15 spin-polarized electrons on Haldane's sphere at 2l = 30 with V₁ and V₃ repulsion

N = 15 spin-polarized electrons share the 31 orbitals of one Landau level on a sphere, a finite shell with l = 15. That is the value 2l = (7/3) N − 5 of Jain's ν = 3/7 state. With n_m the number of pairs of angular momentum 2l − m (m odd), and Haldane's pseudopotentials V_m as coefficients,
H = n₁ + 0.1 n₃.
Bound the ground-state energy E.

Bounds are rounded outwards (lower ones down, upper ones up), and the certificate's constant down. Gaps come from the printed numbers.

The 15 numbers n_m ≥ 0 sum to 105. Spread evenly over the pair states they give 14.56, the mean energy of all 3.0×10⁸ states. The occupations 0111100000001111111000000011110 of the L_z orbitals give E ≤ 9.83. An unrestricted determinant (0.5 s) gives E ≤ 9.23. Gaps to the best upper bound are given as shares of the 5.33 gained below that mean.

Minimizing ⟨H⟩ over mean n_m, under conditions that every state obeys, bounds E from below. The rank-k density multipole has the square G_k = 15 + 2 Σ R_k(m) n_m ≥ 0, where the 6j symbol in R_k(m) = 31(−1)^m{15 15 30−m; 15 15 k} makes it a polynomial in x = (30 − m)(31 − m)/480 − 1: R₁ = x, R₂ = (480 x² + x − 160)/319.
The G_k with k ≤ 2 leave the bound at the trivial 0.
With G₁, …, G₃ alone, the minimum 1.67 has n₃ ≈ 16.77, n₅ ≈ 39.09, n₁₇ ≈ 44.56 and n₁₉ ≈ 4.58, where R₃ ≈ −0.388, −0.426, 0.337, 0.139 and G₁ = G₂ = G₃ = 0. Dually, with rounded multipliers, every V_m ≥ 0.0496 + 0.1660 R₁ + 0.1904 R₂ + 0.1152 R₃, and Σ R_k n_m ≥ −7.5, so E ≥ 105·0.0496 − 7.5·0.4716 ≥ 1.67.
With G₁, …, G₄ alone, the minimum 2.87 has n₃ ≈ 28.70, n₅ ≈ 16.98, n₁₃ ≈ 34.92, n₁₅ ≈ 13.98 and n₂₉ ≈ 10.41, where R₄ ≈ −0.403, −0.042, −0.034, −0.286, 0.958 and G₁ = G₂ = G₃ = G₄ = 0. Dually, again with rounded multipliers, every V_m ≥ 0.0748 + 0.2023 R₁ + 0.2321 R₂ + 0.1678 R₃ + 0.0636 R₄, so E ≥ 105·0.0748 − 7.5·0.6658 ≥ 2.86.
With G₁, …, G₅ alone, the minimum 3.29 has n₃ ≈ 32.98, n₅ ≈ 6.35, n₁₁ ≈ 39.98, n₁₃ ≈ 1.96, n₂₁ ≈ 18.14 and n₂₃ ≈ 5.59, where R₅ ≈ −0.130, 0.315, −0.312, −0.322, 0.390, 0.151 and G₁ = G₂ = G₃ = G₄ = G₅ = 0.
With G₁, …, G₁₀ alone, the minimum 3.32 has n₃ ≈ 33.25, n₅ ≈ 5.35, n₉ ≈ 4.52, n₁₁ ≈ 34.51, n₁₅ ≈ 5.27, n₂₁ ≈ 14.12 and n₂₃ ≈ 7.98, where R₉ ≈ 0.047, −0.198, −0.016, −0.269, 0.286, −0.168, 0.277 and G₁ = G₂ = G₃ = G₄ = G₅ = G₉ = 0.
Each row gives the bound, and the multipole that its minimum violates most, both from unrounded n_m.
conditions | E ≥ | gap | worst multipole | time
G_k, k ≤ 2 | 0.00 | 173% | G₃ = −82 | <1 ms
G_k, k ≤ 3 | 1.67 | 142% | G₄ = −43 | 1 ms
G_k, k ≤ 4 | 2.87 | 119% | G₅ = −27 | 2 ms
G_k, k ≤ 5 | 3.29 | 111% | G₁₃ = −22 | 2 ms
G_k, k ≤ 6 | 3.29 | 111% | G₁₃ = −22 | 3 ms
G_k, k ≤ 8 | 3.29 | 111% | G₁₃ = −22 | 4 ms
G_k, k ≤ 10 | 3.32 | 111% | G₁₃ = −22 | 8 ms
G_k, k ≤ 12 | 3.32 | 111% | G₁₃ = −22 | 10 ms
G_k, k ≤ 16 | 3.79 | 102% | all ≥ 0 | 10 ms

A rounded certificate for the full linear program subtracts
0.2889 G₁ + 0.3377 G₂ + 0.2684 G₃ + 0.1471 G₄ + 0.0472 G₅ + 0.0226 G₁₁ + 0.0491 G₁₂ + 0.0726 G₁₃ + 0.063 G₁₄ + 0.0317 G₁₅
from H, leaving the constant −19.92450 and pair energies ≥ 0.22582. So E ≥ 105·0.22582 − 19.92450 ≥ 3.78. The best trial state's excess of 5.45 over that sits, by unrounded values, in G₃ (23%), G₄ (18%), G₂ (16%), G₁₃ (8%), G₅ (7%) and G₁₄ (7%), with the other 21% in smaller terms. The unrounded certificate, which isn't printed, proves the stronger 3.79.

For cubic O, O†O + OO† has no three-body part, so it constrains the n_m too. Its positivity for O = a†a†a† (T1: 41 blocks up to 5×5, 90 ms) gives 5.38 (gap 72%). Adding O = a†a†a (T2: 45 blocks up to 15×15, 0.3 s) gives 6.55 (gap 50%). In all, 6.55 ≤ E ≤ 9.23, with the lower bound from the run with T2, whose own certificate isn't printed.

The mean n_m for m ≤ 19 at each optimum, and the structure factor from all the unrounded n_m (uncertified):
m | x | spread evenly | linear program | + T1, T2 | best trial
1 | 0.81 | 13.32 | 0.78 | 4.46 | 7.58
3 | 0.58 | 12.42 | 30.18 | 20.93 | 16.41
5 | 0.35 | 11.52 | 8.12 | 12.08 | 12.50
7 | 0.15 | 10.61 | 0 | 7.09 | 8.44
9 | −0.04 | 9.71 | 13.41 | 8.67 | 9.26
11 | −0.21 | 8.81 | 11.86 | 10.93 | 10.51
13 | −0.36 | 7.90 | 15.53 | 9.81 | 9.48
15 | −0.50 | 7.00 | 0 | 7.79 | 7.21
17 | −0.62 | 6.10 | 8.12 | 5.64 | 5.43
19 | −0.73 | 5.19 | 0 | 4.56 | 4.75
G_k/15 for k = 1, …, 12, linear program: 0, 0, 0, 0, 0, 1.44, 3.21, 1.59, 0.64, 0.40, 0, 0.
+ T1, T2: 0.00, 0.05, 0.13, 0.24, 0.45, 1.54, 1.68, 1.07, 0.76, 0.56, 0.41, 0.29.
Best trial: 0.06, 0.17, 0.31, 0.45, 0.56, 1.07, 1.31, 0.73, 0.67, 0.60, 0.53, 0.45.

Adding ⟨H⟩ ≤ 9.23 and extremizing each quantity proves that every ground state has 4.43 ≤ ⟨n₁⟩ ≤ 8.21, 10.20 ≤ ⟨n₃⟩ ≤ 22.10, 2.35 ≤ ⟨G₇⟩ ≤ 37.63 and G₁ ≤ 10.2. As L(L + 1) = 240 G₁, its angular momentum is L ≤ 48, out of a possible 120.